Lehmann's bounds on four ¹A₁ levels of Li₂⁴⁺ beside a charge −1/2 (isosceles triangle with apex angle 90°, R = 0.6 bohr)

Two electrons move in the continuum around fixed point charges: Li(1) and Li(2) are each a distance R from X, at an angle of 90°, where R = 0.6. In atomic units Ĥ = h₁ + h₂ + 1/r₁₂, with h = −∇²/2 − 3/r_Li(1) + (1/2)/r_X − 3/r_Li(2). Energies omit the Coulomb energy among the centres, −2·(3/2)/0.6 + 9/0.8485 ≈ 5.607. The point group is C2v, with Li(1) at (0, 0.42, −0.03), X at (0, 0, 0.39) and Li(2) at (0, −0.42, −0.03). In the sector ¹A₁ (totally symmetric), the levels are E₀ ≤ E₁ ≤ …, with each multiplet counted once. Enclose the lowest few together.

Energy bounds are rounded outwards (lower ones and ρ down, upper ones up), and certified gaps are rounded up. Heights above E₀ and their percentages come from the printed bounds.

The states of h below −1.22 are counted by the eigenvalues above 1 of its Birman–Schwinger kernel. Expanding that in 1518 Sturmians, with a bound on the rest, shows that eigenvalue number 15 is at most 0.937, so there are only 14: 7×a₁ + 3×b₂ + 3×b₁ + a₂. Gaussian orbitals |i⟩ approximate those, and 2×b₂ + 3×a₁ + a₂ + b₁ more allow for correlation. Bounds on their residuals prove h ≥ Σ eᵢ|i⟩⟨i| − 1.22(1 − P), where P projects on all 21. These are the main ones used below, with their radius about the centre of |charge|, their mean inverse distance from each kind of centre (which shows where they sit) and their e:

orbital | √⟨r²⟩ | ⟨1/r_Li(1)⟩ | ⟨1/r_X⟩ | e
1a₁ | 0.605 | 2.23 | 1.68 | −8.008
1b₂ | 0.774 | 2.14 | 1.35 | −5.558
2a₁ | 1.25 | 0.98 | 1.08 | −3.064
3a₁ | 1.7 | 0.81 | 0.76 | −2.637
4a₁ | 1.8 | 0.74 | 0.70 | −1.845
5a₁ | 2.2 | 0.54 | 0.57 | −1.576
6a₁ | 2.8 | 0.49 | 0.52 | −1.465

Without repulsion a configuration has its bare energy, the sum of its e. A state with an electron outside P is only known to lie above −8.008 − 1.22 = −9.228, a ceiling on every bound from these orbitals. Bazley's projection restores part of the repulsion: by Cauchy–Schwarz, 1/r₁₂ is at least the operator that is (Q r₁₂ Q)⁻¹ on a set Q of configurations and 0 elsewhere, so that replacement lowers every level.

Alone in Q, a configuration is lifted by 1/⟨r₁₂⟩, which is less than its true ⟨1/r₁₂⟩, while the others stay at their bare energies. The lowest few are:

sector | configuration | bare | ⟨r₁₂⟩ | bare + 1/⟨r₁₂⟩ | ⟨1/r₁₂⟩
¹A₁ | (1a₁)² | −8.008 − 8.008 = −16.016 | 0.7736 | −14.72 | 1.71
¹A₁ | (1b₂)² | −5.558 − 5.558 = −11.116 | 0.9757 | −10.09 | 1.48
¹A₁ | 1a₁ 2a₁ | −8.008 − 3.064 = −11.072 | 1.216 | −10.25 | 1.06
¹A₁ | 1a₁ 3a₁ | −8.008 − 2.637 = −10.645 | 1.652 | −10.04 | 0.823
¹A₁ | 1a₁ 4a₁ | −8.008 − 1.845 = −9.853 | 1.759 | −9.28 | 0.735
¹A₁ | 1a₁ 5a₁ | −8.008 − 1.576 = −9.584 | 2.140 | −9.12 | 0.552
¹A₁ | 1a₁ 6a₁ | −8.008 − 1.465 = −9.473 | 2.676 | −9.10 | 0.510

That projection supplies a ρ ≤ Eₙ. Take the lowest n Ritz functions ψ of K correlated Gaussians, with upper bounds λ and residuals r = (Ĥ − λ)ψ. If their matrix of (Ĥ − x)(Ĥ − ρ) has k negative eigenvalues, then at least k levels lie between x and ρ, so Eₙ₋ₖ > x. That is Lehmann's bound. Even with half its kinetic energy, h is certified to stay above −12.6. So with T the electrons' kinetic energy and any s > 0, Ĥ + c ≥ (T + s)/2 for c = 25.2 + s/2. Dividing the product by Ĥ + c gives a weighted bound, in which (ρ + c)μ takes the place of ‖r‖² when x is near λ, for a certified μ ≥ 2⟨r|(T + s)⁻¹|r⟩. For comparison, "one by one" estimates the gap from applying that to single functions from the top down, each taking as its ρ the better of the result for the level above and Bazley's bound on it.

¹A₁ has 10·11/2 (a₁⊗a₁) + 5·6/2 (b₂⊗b₂) + 4·5/2 (b₁⊗b₁) + 2·3/2 (a₂⊗a₂) = 83 configurations. With Q made from the lowest orbitals:

orbitals | size of Q | E₀ ≥ | E₁ ≥ | E₂ ≥ | E₃ ≥ | E₄ ≥
1 | 1 | −14.724 | −11.116 | −11.072 | −10.645 | −9.853
2 | 2 | −14.666 | −11.072 | −10.645 | −10.014 | −9.853
3 | 3 | −14.661 | −11.072 | −10.645 | −10.013 | −9.853
4 | 5 | −14.657 | −10.645 | −10.250 | −10.012 | −9.853
6 | 10 | −14.623 | −10.251 | −10.002 | −9.982 | −9.853
9 | 18 | −14.622 | −10.242 | −10.001 | −9.977 | −9.584
14 | 41 | −14.612 | −10.213 | −9.982 | −9.974 | −9.265
17 | 55 | −14.587 | −10.211 | −9.971 | −9.865 | ceiling
21 | 83 | −14.508 | −10.154 | −9.927 | −9.839 | ceiling

Take n = 4, ρ = −9.228, s = 5 and c = 27.7. In brackets is each Ritz value's gap to its weighted lower bound, with both rounded outwards:

K | λ₀ | λ₁ | λ₂ | λ₃ | seconds
8 | −14.220 (7.796) | −9.853 (8.540) | −9.665 (6.497) | −9.456 (6.076) | 0.2
16 | −14.363 (0.936) | −10.017 (4.372) | −9.839 (3.265) | −9.640 (2.776) | 0.5
32 | −14.406 (0.086) | −10.079 (1.124) | −9.886 (0.960) | −9.712 (0.973) | 1.1
64 | −14.414 (0.018) | −10.104 (0.217) | −9.899 (0.165) | −9.724 (0.314) | 3.4
128 | −14.4159 (0.0029) | −10.108 (0.035) | −9.901 (0.029) | −9.727 (0.049) | 12
256 | −14.41621 (0.00048) | −10.1087 (0.0058) | −9.9015 (0.0042) | −9.7282 (0.0086) | 44

At K = 256, the certified gaps compare with the estimates from the matrix's diagonal alone:

level | ‖r‖²/(ρ − λ) | unweighted gap | μ(ρ + c)/(ρ − λ) | weighted gap | one by one
E₀ | 1.50/5.18821 ≈ 0.29 | 0.31 | 0.000129·18.472/5.18821 ≈ 0.00046 | 0.00048 | 0.00053
E₁ | 1.68/0.8807 ≈ 1.9 | 3.3 | 0.000268·18.472/0.8807 ≈ 0.0056 | 0.0058 | 0.025
E₂ | 1.32/0.6735 ≈ 2.0 | 2.2 | 0.000147·18.472/0.6735 ≈ 0.0040 | 0.0042 | 0.016
E₃ | 1.70/0.5002 ≈ 3.4 | 2.0 | 0.000230·18.472/0.5002 ≈ 0.0085 | 0.0086 | 0.0085

level | leading configurations (uncertified) | best enclosure | height above E₀
E₀ | (1a₁)² 98% | [−14.41669, −14.41621] | —
E₁ | 1a₁ 2a₁ 94% | [−10.1145, −10.1087] | [4.30171, 4.30799] (±0.073%)
E₂ | 1a₁ 3a₁ 88%, (1b₂)² 6% | [−9.9057, −9.9015] | [4.51051, 4.51519] (±0.052%)
E₃ | (1b₂)² 84%, 1a₁ 3a₁ 6% | [−9.7368, −9.7282] | [4.67941, 4.68849] (±0.097%)